Rydberg blockade on a 6×5 array, at detuning Δ = 1

30 atoms sit on a square grid of spacing 1:
  1  2  3  4  5
  6  7  8  9 10
 11 12 13 14 15
 16 17 18 19 20
 21 22 23 24 25
 26 27 28 29 30
A radius of 1.6 blockades 89 pairs. No such pair may be doubly excited. In units of half the Rabi frequency, H = −Σ σˣᵢ − Δk on the allowed configurations, where k counts excited atoms and Δ = 1. Bound the lowest energy E₀.

Bounds, including those on Hψ/ψ, ⟨k⟩ and the cliques' levels, are rounded outwards (lower ones down, upper ones up). Widths come from the printed bounds.

Keeping the blockade only inside the cliques {1,2,6,7}, {3,8}, {4,5,9,10}, {11,12,16,17}, {13,14,18,19}, {15,20}, {21,26}, {22,23,27,28}, {24,25,29,30} enlarges the space, which can only lower the energy. Each clique is then a superatom whose drive grows as √size, with lowest level −(1 + √(1 + 4×4))/2 > −2.562 and −(1 + √(1 + 4×2))/2 = −2, so E₀ ≥ −6×2.562 − 3×2 = −21.372.

Off-diagonal elements are ≤ 0, so E₀ ≥ min Hψ/ψ for any ψ > 0 (Barta). The N(k) configurations with k excitations leave at most F(k) atoms free to be excited. Take ψ = 0.72ᵏ. Then Hψ/ψ (last column) is lowest for an excited set that leaves the most free:
k | N | such a set | its free atoms | F | −k/0.72 − k − 0.72F ≥
0 | 1 | {} | {1…30} | 30 | −21.6
1 | 30 | {1} | {3,4,5,8…30} | 26 | −21.11
2 | 346 | {1,3} | {5,10…30} | 22 | −20.62
3 | 1976 | {1,3,5} | {11…30} | 20 | −21.57
4 | 6014 | {1,3,5,11} | {13,14,15,18…30} | 16 | −21.08
5 | 9856 | {1,3,5,11,13} | {15,20…30} | 12 | −20.59
6 | 8544 | {1,3,5,11,13,15} | {21…30} | 10 | −21.54
7 | 3760 | {1,3,5,11,13,15,21} | {23,24,25,28,29,30} | 6 | −21.05
8 | 796 | {1,3,5,11,13,15,21,23} | {25,30} | 2 | −20.56
9 | 64 | {1,3,5,11,13,15,21,23,25} | {} | 0 | −21.5
So this ψ gives E₀ ≥ −21.60. From above, ψ = 0.7ᵏ weights the rows by N×0.49ᵏ ≈ 1, 14.7, 83.1, 232, 347, 278, 118, 25.5, 2.65, 0.104. The unrounded weights give ⟨k⟩ ≥ 4.141, so E₀ ≤ −(1 + 2/0.7)⟨k⟩ ≤ −15.97.

Now let ψ be any function of k. Barta gives E₀ ≥ −21.06 if every ratio r(k) = ψ(k+1)/ψ(k) has F(k)r(k) ≤ 21.06 − k − k/r(k−1). Rounding each down:
  r(0) = 21.06/30 → 0.702
  r(1) = (21.06 − 1 − 1/0.702)/26 → 0.7167
  r(2) = (21.06 − 2 − 2/0.7167)/22 → 0.7395
  r(3) = (21.06 − 3 − 3/0.7395)/20 → 0.7001
  r(4) = (21.06 − 4 − 4/0.7001)/16 → 0.7091
  r(5) = (21.06 − 5 − 5/0.7091)/12 → 0.7507
  r(6) = (21.06 − 6 − 6/0.7507)/10 → 0.7067
  r(7) = (21.06 − 7 − 7/0.7067)/6 → 0.6924
  r(8) = (21.06 − 8 − 8/0.6924)/2 → 0.7529
and finally 21.06 − 9 − 9/0.7529 ≈ 0.11 ≥ 0. This is a tridiagonal eigenproblem with squared off-diagonals (k+1)F(k) = 30, 52, 66, 80, 80, 72, 70, 48, 18. Rayleigh's upper bound replaces F(k) by its mean (k+1)N(k+1)/N(k), giving 30, 2²×346/30 ≈ 46.1, 3²×1976/346 ≈ 51.4, 4²×6014/1976 ≈ 48.7, 5²×9856/6014 ≈ 41.0, 6²×8544/9856 ≈ 31.2, 7²×3760/8544 ≈ 21.6, 8²×796/3760 ≈ 13.5, 9²×64/796 ≈ 6.51.

Or each excited atom brings its own factor:
atoms | neighbours | factor | true occupation ≈
1, 5, 26, 30 | 1: {2,6,7} | 0.82 | 0.49
2, 4, 27, 29 | 2: {1,3,6,7,8} | 0.43 | 0.03
3, 28 | 3: {2,4,7,8,9} | 0.82 | 0.45
6, 10, 21, 25 | 6: {1,2,7,11,12} | 0.82 | 0.11
11, 15, 16, 20 | 11: {6,7,12,16,17} | 0.82 | 0.28
7, 9, 22, 24 | 7: {1,2,3,6,8,11,12,13} | 0.43 | 0.01
8, 23 | 8: {2,3,4,7,9,12,13,14} | 0.82 | 0.10
12, 14, 17, 19 | 12: {6,7,8,11,13,16,17,18} | 0.43 | 0.02
13, 18 | 13: {7,8,9,12,14,17,18,19} | 0.82 | 0.25
Of the 31,387 configurations, none is worse than the first of these three:
  {1,3,5,11,13,15,21,23,25} excited, none free: −9 − 9/0.82 ≥ −19.976
  {1,3,5,11,13,15,21,25,28} excited, none free: −9 − 9/0.82 ≥ −19.976
  {1,3,5,11,13,15,23,25,26} excited, none free: −9 − 9/0.82 ≥ −19.976
So E₀ ≥ −19.976, against −21.60 with one factor.

Barta's and Rayleigh's bounds, each optimized separately, with parameters counted after symmetry and widths relative to the 8.2161 that driving provably gains below −9:
  ψ(k), from the two tridiagonal eigenvalues (9 parameters): [−21.0586, −16.0750], 61%
  a factor per excited atom (9 parameters, 0.1 s): [−19.9522, −17.1043], 35%
  × a function of k (17 parameters, 0.2 s): [−19.2190, −17.1190], 26%
  × a factor per free atom (25 parameters, 0.6 s): [−17.7984, −17.2014], 7.3%
  × pair factors at distance 2 in the blockade graph (55 parameters, 3 s): [−17.5681, −17.2072], 4.4%
  eigenvector (all 31,387 configurations): [−17.2162, −17.2161]

Eigenvectors also give E₀ ≥ −15.9452 at Δ = 0.75 and −18.6226 at 1.25. By concavity in Δ, the ground state's ⟨k⟩ lies between 4(17.2161 − 15.9452) = 5.0836 and 4(18.6226 − 17.2161) = 5.626.